Pairing of 19 active electrons in levels of a periodic 4×6 tight-binding lattice: quasi-spin bounds

Above four frozen levels, the model keeps four levels at ε = 0, 1, 2, 3 (in model units), with room for 2, 6, 2, 2 time-reversed pairs. Of the 19 electrons, one in level 3 stays unpaired (seniority 1), and its fixed energy 2 is left out. With p_j pairs in level j, and S₊ = Σ S_j₊ creating a pair in any state,
H = 2 p₂ + 4 p₃ + 6 p₄ − G S₊S₋, G = 0.25.
Bound the lowest energy E in this sector.

Bounds are rounded outwards (lower ones down, upper ones up), and the terms that go into them to the safe side. Gaps come from the printed numbers, unless stated otherwise.

Blocking leaves Ω = 2, 6, 1, 2 places for 9 pairs. The levels are quasi-spins 1, 3, 1/2, 1, with S_j₊S_j₋ = p_j(Ω_j − p_j + 1). The Fermi sea p = (2, 6, 1, 0) gives E ≤ 16 − 0.25·(2·1 + 6·1 + 1·1) = 13.75. The total quasi-spin is ≤ 11/2, so its Casimir gives S₊S₋ ≤ 9·3 = 27 and E ≥ 16 − 0.25·27 = 9.25. The state φ that attains 27 fills each level to 9/11, and has energy (9/11)·28 − 6.75 ≤ 16.160.

Schur complement. The state φ draws 9 of 11 places without replacement, so its energy variance is (9·2/10)·[112/11 − (28/11)²] ≤ 6.6645. Orthogonal to φ the quasi-spin is ≤ 9/2, so S₊S₋ ≤ 8·2 and H ≥ 16 − 0.25·16 = 12. With φ's energy rounded down, the lower root of (16.159 − E)(12 − E) = 6.6645 gives E ≥ 10.764.

Two-level pieces. Write H as a sum of three pieces, each with one step of the spectrum and a share of G, so that E is at least the sum of their minima. With q pairs above level k, a piece is tridiagonal in q, for two quasi-spins that Perron–Frobenius makes maximal.
k | piece | quasi-spins | q | lowest ≥
1 | 2 q − 0.0025 S₊S₋ | 1, 9/2 | 7 to 9 | 13.9424
2 | 2 q − 0.11 S₊S₋ | 4, 3/2 | 1 to 3 | 0.5044
3 | 2 q − 0.1375 S₊S₋ | 9/2, 1 | 0 to 2 | −1.6174
Piece 1 has diagonal (13.9425, 15.955, 17.9775) and off-diagonal −0.0025·(√32, √18). Shifted by −13.9424, its pivots are 0.000100, 0.0126, 4.0 > 0.
Piece 2 has diagonal (0.79, 2.02, 3.69) and off-diagonal −0.11·(√32, √42). Shifted by −0.5044, its pivots are 0.286, 0.160, 0.0065 > 0.
Piece 3 has diagonal (−1.2375, −0.475, 0.8375) and off-diagonal −0.1375·(√18, √32). Shifted by 1.6174, its pivots are 0.380, 0.247, 0.0016 > 0.
Summing all three, E ≥ 12.829.

Barta. No off-diagonal element of H is positive, so E is at least the least local energy Hψ/ψ of any ψ > 0. With the amplitude Π x_j^p_j on each placement of the 9 pairs, Hψ/ψ = Σ 2ε_j p_j − G[9 + (Σ p_j/x_j)(Σ (Ω_j − p_j) x_j)]. For x = 1, 0.711, 0.432, 0.134, the five lowest of the 9 fillings p and the highest are
(2, 6, 1, 0): 16 − 0.25·(9 + 12.7537·0.268) ≥ 12.895
(2, 5, 0, 2): 22 − 0.25·(9 + 23.9578·1.143) ≥ 12.904
(2, 4, 1, 2): 24 − 0.25·(9 + 24.8661·1.422) ≥ 12.910
(0, 6, 1, 2): 28 − 0.25·(9 + 25.6791·2) ≥ 12.910
(1, 5, 1, 2): 26 − 0.25·(9 + 25.2726·1.711) ≥ 12.939
(1, 6, 1, 1): 22 − 0.25·(9 + 19.2164·1.134) ≥ 14.302
So E ≥ 12.895.

Cauchy–Schwarz. Here the hole ordering S₊S₋ = S₋S₊ + 7 does better. With weights w = 0.0833, 0.375, 0.125, 0.4167 of sum 1, S₋S₊ ≤ Σ S_j₋S_j₊/w_j, so H ≥ Σ f_j(p_j) − 1.75 with convex f_j:
f₁ = −(0.25/0.0833)(p + 1)(2 − p), increments 0, 6.002
f₂ = 2 p − (0.25/0.375)(p + 1)(6 − p), increments −0.667, 0.667, 2.000, 3.333, 4.667, 6.000
f₃ = 4 p − (0.25/0.125)(p + 1)(1 − p), increments 6.000
f₄ = 6 p − (0.25/0.4167)(p + 1)(2 − p), increments 6.000, 7.200
The 9 smallest increments end at 6.000 (next: 6.002) and give p = (1, 6, 1, 1), so E ≥ −6.0025 + 12 + 4 + 4.8 − 1.75 ≥ 13.047.

The projected BCS state (S₁₊ + 0.68 S₂₊ + 0.37 S₃₊ + 0.093 S₄₊)⁹|blocked⟩/9! has a squared norm of about 0.00187, the t⁹ coefficient of (1 + t)² (1 + 0.4624 t)⁶ (1 + 0.1369 t) (1 + 0.008649 t)². It has ⟨p⟩ ≈ 1.97, 5.83, 0.904, 0.297 and, from unrounded values, Σ 2ε_j⟨p_j⟩ ≤ 17.05057 and ⟨S₊S₋⟩ ≥ 15.59065, so E ≤ 17.05057 − 0.25·15.59065 ≤ 13.1530. Barta's least and greatest local energies Hψ/ψ for a converged ψ > 0 (9 components, 10 ms) give 13.1427 ≤ E ≤ 13.1428, with ⟨p⟩ ≈ 1.97, 5.82, 0.903, 0.301. That upper bound is a gain of 0.6072 on the sea, of which this projected state misses 1.7%.

The column G = 0.25 gives the gap from each lower bound above to 13.1428, as a share of that gain. The other two use their own gains, and retuned, unrounded bounds.
method | G = 0.0625 | G = 0.25 | G = 1 | time
Casimir | 5178% | 641% | 53% | <1 ms
Schur | 6324% | 392% | 5.0% | <1 ms
two-level pieces | 128% | 52% | 2.8% | 40 ms
Barta | 90% | 41% | 0.76% | 30 ms
Cauchy–Schwarz | 0.13% | 16% | 18% | 40 ms